Spin conditions in density-matrix bounds: NF₂ with N–F at 2.3 Å, (9e, 7o)

The model geometry is C2v, with these bond lengths in Å: each N–F 1.33. Angle: F1–N–F2 104°. From there N–F1 and N–F2 are set to 2.3 Å, the pieces moving rigidly. H is the Coulomb Hamiltonian of 9 electrons in the 7 natural orbitals of a ²B₁ CASSCF/cc-pVDZ solution, with 8 inner orbitals (4 a₁, 1 a₂, 3 b₂) kept full. This finite model is defined by its integrals in double precision, and its lower bounds say nothing about the continuum.

Orbitals (C2v labels; main atomic weights):
1 (b₁): nonbonding π; F 2p 100%
2 (a₁): N 2s
3 (b₂): σ(N–F); F 2p 55%, N 2p 45%
4 (a₁): σ(N–F); F 2p 53%, N 2p 46%
5 (b₁): N 2pπ
6 (a₁): σ*(N–F); N 2p 54%, F 2p 46%
7 (b₂): σ*(N–F); N 2p 55%, F 2p 45%

The determinant Φ with occupations |2222100⟩ and unpaired spins up lies at −252.7180 hartree. E is H's lowest doublet eigenvalue, in millihartree (mEh) from there, and −E will be called the correlation energy. How much does each way of imposing the spin tighten the lower bound, and can the bounds order the doublet and the quartet of this H?

Energy bounds are rounded outwards (lower ones down, upper ones up). The gaps and percentages that follow come from the printed numbers.

⟨H⟩ is linear in the one- and two-electron density matrices (the moments), so its minimum under conditions that every state obeys is a lower bound, here certified in interval arithmetic. The minimizing moments are called the optimum. With annihilators a, occupations n = a†a and their total N, ⟨B†B⟩ ≥ 0 for any linear combination B of monomials aa (D), a†a† (Q) or a†a (G). For aaa (T1) or a†aa (T2), the three-electron terms cancel in ⟨B†B + BB†⟩ ≥ 0. T2′ is ⟨B†B + CC†⟩ ≥ 0, where C is of type a†aa and B adds single annihilators to it.

Full CI (124 ²B₁ functions) gives a state Ψ with the leading weights |2222100⟩ 0.310, |2211111⟩ 0.156, |2220120⟩ 0.110, |2221110⟩ 0.101, |2202102⟩ 0.091, |2212101⟩ 0.085 and occupations 2.000, 1.999, 1.332, 1.276, 1.000, 0.724, 0.669. With such a weight, Φ may lie well above the Hartree–Fock determinant, which would make relative gaps look smaller. Ψ proves E ≤ −420.988 and is numerically exact, so a lower bound's gap to that is its own slack. The lowest quartet (⁴B₁, led by |2221110⟩ 0.339, |2212101⟩ 0.278) is at most −409.787 and the lowest sextet (⁶B₁, led by |2211111⟩ 0.999, |2112111⟩ 0.00088) is at most −393.2.

With only ⟨X(N − 9)⟩ = 0, for X = 1 or a†a, every spin is admitted. ⟨X(S_z − 1/2)⟩ = 0 admits every S ≥ 1/2. ⟨S²⟩ = 3/4 can also be put on spin-averaged moments. One can also fix ⟨S²⟩ together with any S_z of the doublet. In the top component, S_z = 1/2, which is Ψ's and has 5 ↑ and 4 ↓ electrons, ⟨S₋S₊⟩ = 3/4 − 1/2×3/2 = 0, so ⟨XS₊⟩ = 0 as well.

Lower bounds on E, with gaps over the correlation energy (– was not run):
imposed | moments | DQG | DQG+T1 | DQG+T1+T2′ | seconds | ⟨S²⟩ at DQG
no spin | 209 | −432.18 (2.7%) | −425.06 (0.97%) | −421.322 (0.079%) | 0.2/0.3/0.9 | 0.81
S², averaged | 209 | −432.17 (2.7%) | −423.94 (0.70%) | −421.320 (0.079%) | 0.1/0.2/0.9 | 0.75
S_z = 1/2 alone | 503 | −428.01 (1.7%) | −423.06 (0.49%) | – | 0.3/0.8 | 0.90
S², S_z = 1/2, S₊ | 503 | −427.36 (1.5%) | −422.895 (0.45%) | −421.150 (0.038%) | 0.4/0.6/3.4 | 0.75

The top component closes 43% of the averaged DQG gap.

With S_z = 1/2 alone, the DQG optimum breaks ⟨XS₊⟩ = 0 for X = a†₅↓a₅↑.
term of XS₊ | Ψ | that optimum
a†₁↑a†₅↓a₅↑a₁↓ | 0.000 | 0.000
a†₂↑a†₅↓a₅↑a₂↓ | 0.000 | 0.000
a†₃↑a†₅↓a₅↑a₃↓ | −0.044 | −0.036
a†₄↑a†₅↓a₅↑a₄↓ | −0.045 | 0.009
n₅↓ − n₅↑n₅↓ | 0.178 | 0.203
a†₅↓a†₆↑a₆↓a₅↑ | −0.045 | 0.008
a†₅↓a†₇↑a₇↓a₅↑ | −0.044 | −0.036
sum | 0.000 | 0.148

Even in the top component, the DQG optimum violates T1, for example on orbitals 3, 4 [σ(N–F)] and 7 [σ*(N–F)]. Take B₁ = a₇↑a₄↓a₄↑ and B₂ = a₇↑a₃↓a₃↑ (braces are anticommutators).
rounded mean of | Ψ | DQG
{B₁†, B₁} = n₄↑n₄↓n₇↑ + (1−n₄↑)(1−n₄↓)(1−n₇↑) = 1 − n₄↑ − n₄↓ − n₇↑ + n₄↑n₄↓ + n₄↑n₇↑ + n₄↓n₇↑ | 0.280 | 0.244
{B₂†, B₂} = n₃↑n₃↓n₇↑ + (1−n₃↑)(1−n₃↓)(1−n₇↑) | 0.006 | −0.002
{B₁†, B₂} = [n₇↑ + (1−n₇↑)]a†₄↑a†₄↓a₃↓a₃↑ = a†₄↑a†₄↓a₃↓a₃↑ | 0.033 | 0.073
The last column's −0.002 for B₂ is already impossible, and the cross term makes it worse. For B = B₁ − 3B₂, ⟨B†B + BB†⟩ = 0.244 − 9×0.002 − 6×0.073 = −0.212, against 0.136 in Ψ. Alone, this 2×2 block gives E ≥ −427.25, closing 1.7% of the gap.

There too, the DQG optimum violates T2, for example on orbitals 3, 4 [σ(N–F)] and 6 [σ*(N–F)]. Take B₁ = a†₄↑a₆↑a₃↓, B₂ = a†₃↑a₆↓a₄↑ and B₃ = a†₃↑a₆↑a₄↓, with {B₁†, B₂} = 0.
rounded mean of | Ψ | DQG
{B₁†, B₁} = n₃↓(1−n₄↑)n₆↑ + (1−n₃↓)n₄↑(1−n₆↑) = n₄↑ − n₃↓n₄↑ + n₃↓n₆↑ − n₄↑n₆↑ | 0.316 | 0.269
{B₂†, B₂} = (1−n₃↑)n₄↑n₆↓ + n₃↑(1−n₄↑)(1−n₆↓) | 0.071 | 0.161
{B₃†, B₃} = (1−n₃↑)n₄↓n₆↑ + n₃↑(1−n₄↓)(1−n₆↑) | 0.042 | 0.018
{B₁†, B₃} = −[n₆↑ + (1−n₆↑)]a†₃↑a†₃↓a₄↓a₄↑ = −a†₃↑a†₃↓a₄↓a₄↑ | −0.033 | −0.073
{B₂†, B₃} = [(1−n₃↑) + n₃↑]a†₄↑a†₆↓a₆↑a₄↓ = a†₄↑a†₆↓a₆↑a₄↓ | 0.047 | 0.054
For B = B₁ − B₂ + 3B₃, the last column gives ⟨B†B + BB†⟩ = 0.269 + 0.161 + 9×0.018 − 6×0.073 − 6×0.054 = −0.170, against 0.285 in Ψ. Alone, this 3×3 block gives E ≥ −427.32, closing 0.6% of the gap.

With averaged moments, the DQG optimum violates T1, for example on orbitals 3, 4 [σ(N–F)] and 6, 7 [σ*(N–F)]. Take B₁ = a₇↑a₄↑a₃↑ and B₂ = a₇↑a₆↑a₃↑.
rounded mean of | averaged Ψ | DQG
{B₁†, B₁} = n₃↑n₄↑n₇↑ + (1−n₃↑)(1−n₄↑)(1−n₇↑) = 1 − n₃↑ − n₄↑ − n₇↑ + n₃↑n₄↑ + n₃↑n₇↑ + n₄↑n₇↑ | 0.042 | −0.006
{B₂†, B₂} = n₃↑n₆↑n₇↑ + (1−n₃↑)(1−n₆↑)(1−n₇↑) | 0.042 | −0.010
{B₁†, B₂} = [n₃↑n₇↑ − (1−n₃↑)(1−n₇↑)]a†₄↑a₆↑ = −(1 − n₃↑ − n₇↑)a†₄↑a₆↑ | 0.002 | 0.026
The last column's −0.010 for B₂ is already impossible, and the cross term makes it worse. For B = B₁ − B₂, ⟨B†B + BB†⟩ = −0.006 − 0.010 − 2×0.026 = −0.068, against 0.080 in the averaged Ψ.

The quartet is bounded with averaged moments and ⟨S²⟩ = 15/4. With the top component's bounds and the two trial energies, that encloses its height above the doublet.
conditions | quartet ≥ | at least | at most
DQG | −422.28 | −422.28 − (−420.988) = −1.292 | −409.787 − (−427.36) = 17.573
DQG+T1 | −412.88 | −412.88 − (−420.988) = 8.108 | −409.787 − (−422.895) = 13.108
DQG+T1+T2′ | −411.283 | −411.283 − (−420.988) = 9.705 | −409.787 − (−421.150) = 11.363
DQG+T1 proves that the doublet is the lower of the two in these orbitals, and the last rung pins the splitting to a width of 1.658, or 15% of the trial energies' difference.